One electron in He₃H₂⁷⁺, with neighbouring nuclei 0.8 bohr apart

Nuclei of charges 1, 1, 2, 2 and 2 are fixed at the two apices and then the waist of a triangular bipyramid with all edges 0.8 bohr. In atomic units and in the continuum, an electron has h = −∇²/2 − Σ Zₖ/rₖ. Bound its lowest level E.

Final and intermediate bounds are rounded outwards (lower ones down, upper ones up), with their coefficients and those of P rounded in the safe direction and distances between nuclei down. Gaps come from the printed bounds.

1. The united atom. With kinetic shares 1/8, 1/8, 1/4, 1/4, 1/4, h is an average of atoms of charge 8, so E ≥ −8²/2 = −32.

2. One function on each nucleus. With K = (κ² − ∇²)/2, each 1/rₖ is K/κ on e^(−κrₖ) and at most K/(2κ) on its K-orthogonal complement (Coulomb Sturmians). In K's inner product their normalized overlap is S = (1 + κd)e^(−κd) at distance d. So h's nth level is at least −κ²/2 if Σ Zₖ + λₙ ≤ 2κ, where λₙ is the nth largest eigenvalue of SₖₗZₗ.
At κ = 5.20, S is at most 0.0806 (d = 0.8) and 0.0088 (d = 0.8√(8/3)), and λ₁ is at most the largest row sum with the weights 0.35, 0.35, 1, 1, 1:
nuclei 1 and 2: 1 + (6·0.0806 + 0.35·0.0088)/0.35 ≤ 2.391
nuclei 3, 4 and 5: 2 + 4.7·0.0806 ≤ 2.379
As 8 + 2.391 ≤ 2·5.20, E ≥ −5.20²/2 = −13.52.

3. Sharing between pairs of nuclei. Take a charge 1 from each end of 1–2 and a charge 1 from each end of 3–4, 3–5, 4–5, and share the kinetic energy in proportion to charge. That makes h an average of diatomics h′ with charges 4 and 4. Rounding a length down only lowers the lowest level of h′ (Lieb and Simon). Let R be a diatomic's length, and r₁ and r₂ the distances to its ends. Put ξ = (r₁ + r₂)/R, η = (r₂ − r₁)/R, x = η² and ψ = (ξ + c)^σ·e^(−pξ)P(x), with σ = 8R/(2p) − 1. Then h′ψ/ψ + 2p²/R² = (GP/P − f)/(2r₁r₂), where y = 1/(ξ + c),
f = σ[2pc + σ + 1 − 2(p(c² − 1) + cσ)y + (σ − 1)(c² − 1)y²] and GP = (1 − x)(p²P − 2P′ − 4xP″) + 4xP′.
By Barta's inequality, P > 0 and GP ≥ P·max f prove that h′ is at least −2p²/R². P comes from the power series, and a polynomial is nonnegative on [0, 1] if its coefficients' running sums are.
R = 1.30, p = 3.12: σ = 10.4/6.24 − 1 ≈ 0.66667, and c = 0.9 gives f ≤ 4.856 − 0.009y + 0.043y² ≤ 4.864 for 0 < y ≤ 1/1.9. P = 1 + 2.435x + 1.394x² + 0.365x³ has GP − 4.864P = 0.0004 + 0.007024x + 0.0160736x² + 3.5379424x³ − 3.553056x⁴, with running sums 0.0004, 0.007424, 0.0234976, 3.56144, 0.008384. So h′ ≥ −2·3.12²/1.30² ≥ −11.52.
R = 0.8, p = 2.14: σ = 6.4/4.28 − 1 ≈ 0.49533, and c = 0.9 gives f ≤ 2.649 − 0.038y + 0.048y² ≤ 2.649 for 0 < y ≤ 1/1.9. P = 1 + 0.965x + 0.256x² has GP − 2.649P = 0.0006 + 0.001429x + 1.1949196x² − 1.1723776x³, with running sums 0.0006, 0.002029, 1.1969486, 0.024571. So h′ ≥ −2·2.14²/0.8² ≥ −14.32.
Hence E ≥ −(1/4)·11.52 − (3/4)·14.32 = −13.62.

4. A trial state. Put (3 + 3s + s²)e^(−s) at the centre of charge, with s = 4.7r. Its kinetic energy is (3/22)·4.7², and its potential is 4.7·v(s), with v = 1/s − (1/s + 148/99 + 98s/99 + 4s²/11 + 2s³/27 + 2s⁴/297)e^(−2s).
Charge 6 at distance 0.8√(1/3): s ≤ 2.1709 and v ≥ 0.37311.
Charge 2 at distance 0.8√(2/3): s ≤ 3.0701 and v ≥ 0.30196.
So E ≤ (3/22)·4.7² − 4.7·(6·0.37311 + 2·0.30196) ≤ −10.34.

Result: −13.52 ≤ E ≤ −10.34. Relative to the trial state's total binding, 10.34, the gaps are 209% (united atom), 30.8% (Sturmians) and 31.7% (pairs of nuclei). A Gaussian basis gives −10.62 (uncertified), 2.9 above the lower bound and 0.28 below the upper. The nuclei repel by 24/0.8 + 1/(0.8√(8/3)) ≥ 30.76, so the total is at least 17.24, above the −2 of separated nuclei.

Second case. Nuclei of charges 1, 1, 2, 2 and 2 are fixed at the two apices and then the waist of a triangular bipyramid with all edges 2 bohr.

1. The united atom. As in the last case.

2. One function on each nucleus.
At κ = 5.01, S is at most 0.0005 (d = 2) and 0.0001 (d = 2√(8/3)), and λ₁ is at most the largest row sum with the weights 0.01, 0.01, 1, 1, 1:
nuclei 1 and 2: 1 + (6·0.0005 + 0.01·0.0001)/0.01 ≤ 1.301
nuclei 3, 4 and 5: 2 + 4.02·0.0005 ≤ 2.003
As 8 + 2.003 ≤ 2·5.01, E ≥ −5.01²/2 ≥ −12.551.

3. A ball around each nucleus. For any vector field F, −∇² ≥ div F − F². Take F outward, of size Z(1 − x²) with x = r/a, in disjoint balls of radius a, and zero outside. In a ball that leaves the potential −W, with W ≤ Z²(1 − x²)²/2 + 2Zx/a + Σ Zₖ/(dₖ − ax), summed over the other nuclei at distances dₖ. That sum is convex, so it lies below its chord. The resulting quartic is convex for x ≥ 0.6, and below that x² − x⁴/2 ≥ 0.82x². Outside the balls the attraction is harmonic, so it peaks on a surface, where it's below W. Hence E ≥ −max W.
Nuclei 1 and 2, a = 1: the chord runs from 6/2 + 1/3.265 ≤ 3.307 to 6 + 1/2.265 ≤ 6.442, so
W ≤ 3.807 + 5.135x − x² + x⁴/2 ≤ max(3.807 + 0.6·5.135 − 0.36·0.82, 8.442) = 8.442.
Nuclei 3, 4 and 5, a = 1: the chord runs from 6/2 = 3 to 6 = 6, so
W ≤ 5 + 7x − 4x² + 2x⁴ ≤ max(5 + 0.6·7 − 0.36·3.28, 10) = 10.
So E ≥ −10.

4. A trial state. Put (3 + 3s + s²)e^(−s) at the centre of charge, with s = 2.5r. Its kinetic energy is (3/22)·2.5², and its potential is 2.5·v(s), with v = 1/s − (1/s + 148/99 + 98s/99 + 4s²/11 + 2s³/27 + 2s⁴/297)e^(−2s).
Charge 6 at distance 2√(1/3): s ≤ 2.8868 and v ≥ 0.31538.
Charge 2 at distance 2√(2/3): s ≤ 4.0825 and v ≥ 0.23961.
So E ≤ (3/22)·2.5² − 2.5·(6·0.31538 + 2·0.23961) ≤ −5.076.

Result: −10 ≤ E ≤ −5.076. Relative to the trial state's total binding, 5.076, the gaps are 530% (united atom), 147% (Sturmians) and 97.0% (balls). A Gaussian basis gives −5.487 (uncertified). The nuclei repel by 24/2 + 1/(2√(8/3)) ≥ 12.306, so the total is at least 2.306, above the −2 of separated nuclei.

Third case. Nuclei of charges 1, 1, 2, 2 and 2 are fixed at the two apices and then the waist of a triangular bipyramid with all edges 3 bohr.

1. The united atom. As in the last case.

2. A ball around each nucleus.
Nuclei 1 and 2, a = 1.5: the chord runs from 6/3 + 1/4.898 ≤ 2.205 to 6/1.5 + 1/3.398 ≤ 4.295, so
W ≤ 2.705 + 3.424x − x² + x⁴/2 ≤ max(2.705 + 0.6·3.424 − 0.36·0.82, 5.629) = 5.629.
Nuclei 3, 4 and 5, a = 1.5: the chord runs from 6/3 = 2 to 6/1.5 = 4, so
W ≤ 4 + 4.667x − 4x² + 2x⁴ ≤ max(4 + 0.6·4.667 − 0.36·3.28, 6.667) = 6.667.
So E ≥ −6.667.

3. A trial state. Put e^(−s) at nucleus 3, with s = 2r. Its kinetic energy is (1/2)·2², and its potential is 2·v(s), with v = 1/s − (1/s + 1)e^(−2s).
Charge 2 at the centre: v = 1.
Charge 6 at distance 3: s = 6 and v ≥ 0.16665.
So E ≤ (1/2)·2² − 2·(2 + 6·0.16665) ≤ −3.999.

Result: −6.667 ≤ E ≤ −3.999. Relative to the trial state's total binding, 3.999, the gaps are 700% (united atom) and 66.7% (balls). A Gaussian basis gives −4.144 (uncertified). The nuclei repel by 24/3 + 1/(3√(8/3)) ≥ 8.204, so the total is at least 1.537, above the −2 of separated nuclei.